Contact wells on a network of wires

(a) A network has the vertices A, B, C, D, wires of lengths AB = 1, BC = 2 and BD = 1, and two infinite leads at C and two infinite leads at D. A continuous ψ on it has the energy ∫ψ′² − Σgᵢψ(i)², with g = (1, 3/2, 3, 1/2) at the vertices. Enclose the lowest energy E₀.
(b) As in (a), with g = (1, 3/2, 3, 3).

Bounds are rounded outwards (lower ones down, upper ones up). Gaps and percentages come from the rounded numbers as printed.

(a) At fixed values v on the wells, the least ∫(ψ′² + κ²ψ²) is κv·Mv. A stretch of length L adds coth κL to M's diagonal at both ends and −1/sinh κL between them, and a half-line adds 1. So E₀ ≥ −κ² exactly when κM − diag g ≥ 0, and as no off-diagonal entry is positive it is enough that κ(Mv)ᵢ ≥ gᵢvᵢ for one positive v. Rational e^κ makes M rational.

κ = ln 5 gives (coth, 1/sinh) = (13/12, 5/12) for L = 1 and (313/312, 25/312) for L = 2. With v = (1, 1, 1, 1),
  (2/3) ln 5 ≥ 1, as (Mv)₁ = 13/12 − 5/12 = 2/3
  (88/39) ln 5 ≥ 3/2, as (Mv)₂ = −5/12 + 989/312 − 25/312 − 5/12 = 88/39
  (38/13) ln 5 ≥ 3, as (Mv)₃ = −25/312 + 937/312 = 38/13
  (8/3) ln 5 ≥ 1/2, as (Mv)₄ = −5/12 + 37/12 = 8/3
so E₀ ≥ −ln²5 > −2.591.

κ = ln 3 gives (coth, 1/sinh) = (5/4, 3/4) for L = 1 and (41/40, 9/40) for L = 2. With v = (16, 7, 6, 2),
  (59/4) ln 3 ≥ 16, as (Mv)₁ = 20 − 21/4 = 59/4
  (393/40) ln 3 ≥ 21/2, as (Mv)₂ = −12 + 987/40 − 27/20 − 3/2 = 393/40
  (663/40) ln 3 ≥ 18, as (Mv)₃ = −63/40 + 363/20 = 663/40
  (5/4) ln 3 ≥ 1, as (Mv)₄ = −21/4 + 13/2 = 5/4
so E₀ ≥ −ln²3 > −1.207.

κ = ln(11/4) gives (coth, 1/sinh) = (137/105, 88/105) for L = 1 and (14897/14385, 3872/14385) for L = 2. Then v = (2, 1, 2, 0) has Mv = (62/35, 20579/14385, 83462/14385, −88/105), and κv·Mv = (124/35 + 20579/14385 + 166924/14385) ln(11/4) < 4 + 3/2 + 12 = Σgv². So E₀ ≤ −ln²(11/4) < −1.023.

So −1.207 ≤ E₀ ≤ −1.023, a gap of 16% of |E₀|. Numerically (uncertified) E₀ ≈ −1.1736. On the same scale the lower bounds −2.591 and −1.207 miss it by 121% and 2.8%, and the upper by 13%.

(b) κ = ln 5 gives (coth, 1/sinh) = (13/12, 5/12) for L = 1 and (313/312, 25/312) for L = 2. With v = (1, 1, 1, 1),
  (2/3) ln 5 ≥ 1, as (Mv)₁ = 13/12 − 5/12 = 2/3
  (88/39) ln 5 ≥ 3/2, as (Mv)₂ = −5/12 + 989/312 − 25/312 − 5/12 = 88/39
  (38/13) ln 5 ≥ 3, as (Mv)₃ = −25/312 + 937/312 = 38/13
  (8/3) ln 5 ≥ 3, as (Mv)₄ = −5/12 + 37/12 = 8/3
so E₀ ≥ −ln²5 > −2.591.

κ = ln(10/3) gives (coth, 1/sinh) = (109/91, 60/91) for L = 1 and (10081/9919, 1800/9919) for L = 2. With v = (2, 1, 1, 1),
  (158/91) ln(10/3) ≥ 2, as (Mv)₁ = 218/91 − 60/91 = 158/91
  (12423/9919) ln(10/3) ≥ 3/2, as (Mv)₂ = −120/91 + 33843/9919 − 1800/9919 − 60/91 = 12423/9919
  (309/109) ln(10/3) ≥ 3, as (Mv)₃ = −1800/9919 + 29919/9919 = 309/109
  (33/13) ln(10/3) ≥ 3, as (Mv)₄ = −60/91 + 291/91 = 33/13
so E₀ ≥ −ln²(10/3) > −1.450.

κ = ln 3 gives (coth, 1/sinh) = (5/4, 3/4) for L = 1 and (41/40, 9/40) for L = 2. Then v = (1, 1, 1, 1) has Mv = (1/2, 9/5, 14/5, 5/2), and κv·Mv = (1/2 + 9/5 + 14/5 + 5/2) ln 3 < 1 + 3/2 + 3 + 3 = Σgv². So E₀ ≤ −ln²3 < −1.206.

So −1.450 ≤ E₀ ≤ −1.206, a gap of 18% of |E₀|. Numerically (uncertified) E₀ ≈ −1.3591. On the same scale the lower bounds −2.591 and −1.450 miss it by 91% and 6.7%, and the upper by 11%.